Weighted clusters for the spin-1/2 Heisenberg model in a field on the line graph of the dice lattice, J = (1, 1, 1, 1), h = 3.5

Spins 1/2 sit on the infinite line graph of the dice lattice (a site on each of its bonds, with two sites joined if those bonds meet). Its 2D cell has six sites (A1 to A6), and A4(−1,1) is A4 shifted by (−1,1) cells. Each cell's 21 bonds form four symmetry classes:
class 1, J₁ = 1: A1–A4(−1,1), A1–A5(0,1), A2–A3(−1,1), A2–A6(−1,0), A3–A6(0,−1), A4–A5(1,0) (making triangles)
class 2, J₂ = 1: A1–A2, A1–A6, A2–A5, A3–A4, A3–A5, A4–A6 (making hexagons)
class 3, J₃ = 1: A1–A4, A1–A5, A2–A3, A2–A6, A3–A6, A4–A5 (making triangles)
class 4, J₄ = 1: A1–A3, A2–A4, A5–A6 (making dimers)
H = Σ J Sᵢ·Sⱼ − h Σ Sᶻᵢ counts each bond once, with h = 3.5 and ħ = 1. Bound the ground-state energy per site, e.

Bounds are rounded outwards (lower ones down, upper ones up), and a tiny safety margin can shift even round values. Gaps and percentages come from the printed numbers.

Let c₁, c₂, c₃, c₄ be the means of ⟨S·S⟩ over each class and m that of ⟨Sᶻ⟩ over the sites. Then e = c₁ + c₂ + c₃ + 0.5 c₄ − 3.5 m. Let each bond take the field 0.5 |J| from each end. One bond splits by its total Sᶻ, with levels −0.75, 0.25, −0.25, 0.75. Term by term, e ≥ −(7/2) × 0.75 = −2.6250.

Any state bounds e from above. These repeat a unit along the given cell vectors, perhaps with commuting or disjoint gates on top, so that interval arithmetic can evaluate them on the infinite lattice.
optimized unit | repeated by | e ≤
six unentangled spins | (1,0) (0,1) | −0.9305
six spins with 21 commuting gates exp(−iθSᶻSᶻ), one a bond, in local axes | (1,0) (0,1) | −0.9715
one 12-site cluster | (1,0) (1,−2) | −0.9931
one 12-site cluster joined by four 3-site gates | (1,0) (1,−2) | −1.0046

For Anderson's cluster bound, spread one cell's total couplings, 6 for c₁, 6 for c₂, 6 for c₃, 3 for c₄ and −21 for m, over the matching terms in a cluster, to make an operator W. Averaged over its symmetry copies, ⟨W⟩ = 6e in the ground state, so e ≥ λ/6 for its lowest eigenvalue λ. The weights can be tuned, and other terms added with weights that cancel over equivalent places, since neither changes that average. These are six of 50 clusters tried with tuned weights, each the best trade-off of bound and simplicity in its size range, except V, picked as a weaker contrast:
I, A1 with five of its seven neighbours: A1, A3, A2, A6, A5(0,1), A4(−1,1)
II, A1 with its seven neighbours: A1, A3, A2, A6, A4, A5, A5(0,1), A4(−1,1)
III, a tetrahedron with two of its ten neighbours and four further sites: A1, A3, A5, A6, A2, A4, A5(1,0), A6(−1,0), A1(1,−1), A3(−1,1)
IV, a class-3 triangle with its nine neighbours: A1, A4, A5, A2, A3, A6, A1(0,−1), A4(−1,0), A5(1,0), A5(0,1), A1(1,−1), A4(−1,1)
V, a class-1 triangle with nine of its 15 neighbours: A1, A5(0,1), A4(−1,1), A3, A6(0,1), A2(−1,1), A2, A6, A2(0,1), A3(0,1), A3(−1,1), A6(−1,1)
VI, a square with its ten neighbours: A1, A6, A3(0,1), A5(0,1), A2(1,0), A4(−1,1), A2, A4, A2(0,1), A4(0,1), A3, A5, A1(0,1), A6(0,1)

The table has certified lower bounds on e, with the number of free weights in brackets. The gap is from a row's best bound to the best trial state's energy, relative to that energy's magnitude, 1.0046.
cluster | sites | bonds by class | equal weights | tuned weights | added pair terms | added three-site terms | gap | seconds
I | 6 | 3+2+3+1 | −1.6007 | −1.1832 (5) | −1.1832 (9) | −1.1832 (11) | 18% | 0.3
II | 8 | 3+6+6+3 | −1.3102 | −1.0412 (11) | −1.0400 (25) | −1.0400 (61) | 3.5% | 0.4
III | 10 | 6+6+6+3 | −1.3448 | −1.0401 (6) | −1.0392 (14) | −1.0392 (28) | 3.4% | 0.9
IV | 12 | 9+6+6+3 | −1.3543 | −1.0375 (4) | −1.0370 (8) | −1.0370 (18) | 3.2% | 2
V | 12 | 6+6+9+3 | −1.2892 | −1.1573 (4) | −1.1549 (8) | −1.1536 (13) | 15% | 2
VI | 14 | 6+12+12+6 | −1.2955 | −1.0375 (10) | −1.0348 (34) | not run | 3.0% | 13
On VI, tuned weights close 89% of the gap from −1.2955 and added pair terms 0.93%. The 10 sites of III beat the 12 of V by 0.1144.

Number the sites of II from 1 to 8. Each row's terms share its weight evenly.
for | terms | equal weight | mean in a ground state of that W | tuned weight
c₁ | 1–7, 1–8 | 4 | −0.405 | 4
c₁ | 7–8 | 2 | 0.250 | 2
c₂ | 1–3, 1–4 | 2 | −0.274 | 2.24
c₂ | 2–5, 2–6 | 2 | 0.250 | 1.88
c₂ | 3–6, 4–5 | 2 | 0.250 | 1.88
c₃ | 1–5, 1–6 | 2 | −0.274 | 2.24
c₃ | 2–3, 2–4 | 2 | 0.250 | 1.88
c₃ | 3–4 | 1 | 0.250 | 0.94
c₃ | 5–6 | 1 | 0.250 | 0.94
c₄ | 1–2 | 1 | −0.274 | 1.12
c₄ | 3–5, 4–6 | 2 | 0.250 | 1.88
m | 1 | −2.625 | −0.357 | −5.26
m | 2 | −2.625 | 0.490 | −1.97
m | 3, 4 | −5.25 | 0.490 | −3.94
m | 5, 6 | −5.25 | 0.490 | −3.94
m | 7, 8 | −5.25 | 0.452 | −5.89
Equal weights let m be −0.357 on site 1 but 0.490 on the equivalent site 5. Tuning gives these two terms the weights −5.3 and −2.0, and both means become 0.209 in a mixture of the tuned W's lowest states. For total Sᶻ = 0, 1, 2, 3, 4, W's lowest levels are −4.9277, −6.2450, −6.2487, −6.1900, −5.2500, and no other sector goes below the least of them. With these rounded weights, interval Cholesky factorization proves W ≥ −6.2488, so e ≥ −1.0415. The table's −1.0412 comes from a separate certificate, with the weights tuned to seven decimals.

The best lower bound is the table's entry for VI with added pair terms, whose certificate isn't printed. So −1.0348 ≤ e ≤ −1.0046, which is 0.0741 to 0.1043 below the unentangled state's −0.9305.
uncertified mean | optimum of cluster VI | best trial state | difference × coefficient in e
c₁ | −0.1380 | 0.0116 | 0.1496
c₂ | 0.0147 | 0.0071 | −0.0076
c₃ | −0.0419 | 0.0933 | 0.1352
c₄ | −0.0578 | 0.1000 | 0.0789
m | 0.2402 | 0.3333 | −0.3259
The last column adds up to 0.0302, which is cluster VI's gap.

Retuning cluster IV, without added terms, at other values of h gives these bounds, beside some of its uncertified means:
h | e ≥ | m
0.5 | −0.5501 | 0.04
1.5 | −0.6383 | 0.17
2.5 | −0.8196 | 0.19
4.5 | −1.3751 | 0.38
5.5 | −1.8751 | 0.50
7.5 | −2.8751 | 0.50
Used as a trial state at another h, the original ground state has energy e + (−m)(h − 3.5), which can't be below that row's bound. Since e ≤ −1.0046, h = 4.5 gives m ≤ (−1.3751 + 1.0046)/(−1) ≤ 0.371 and h = 2.5 gives m ≥ (−0.8196 + 1.0046)/1 ≥ 0.185.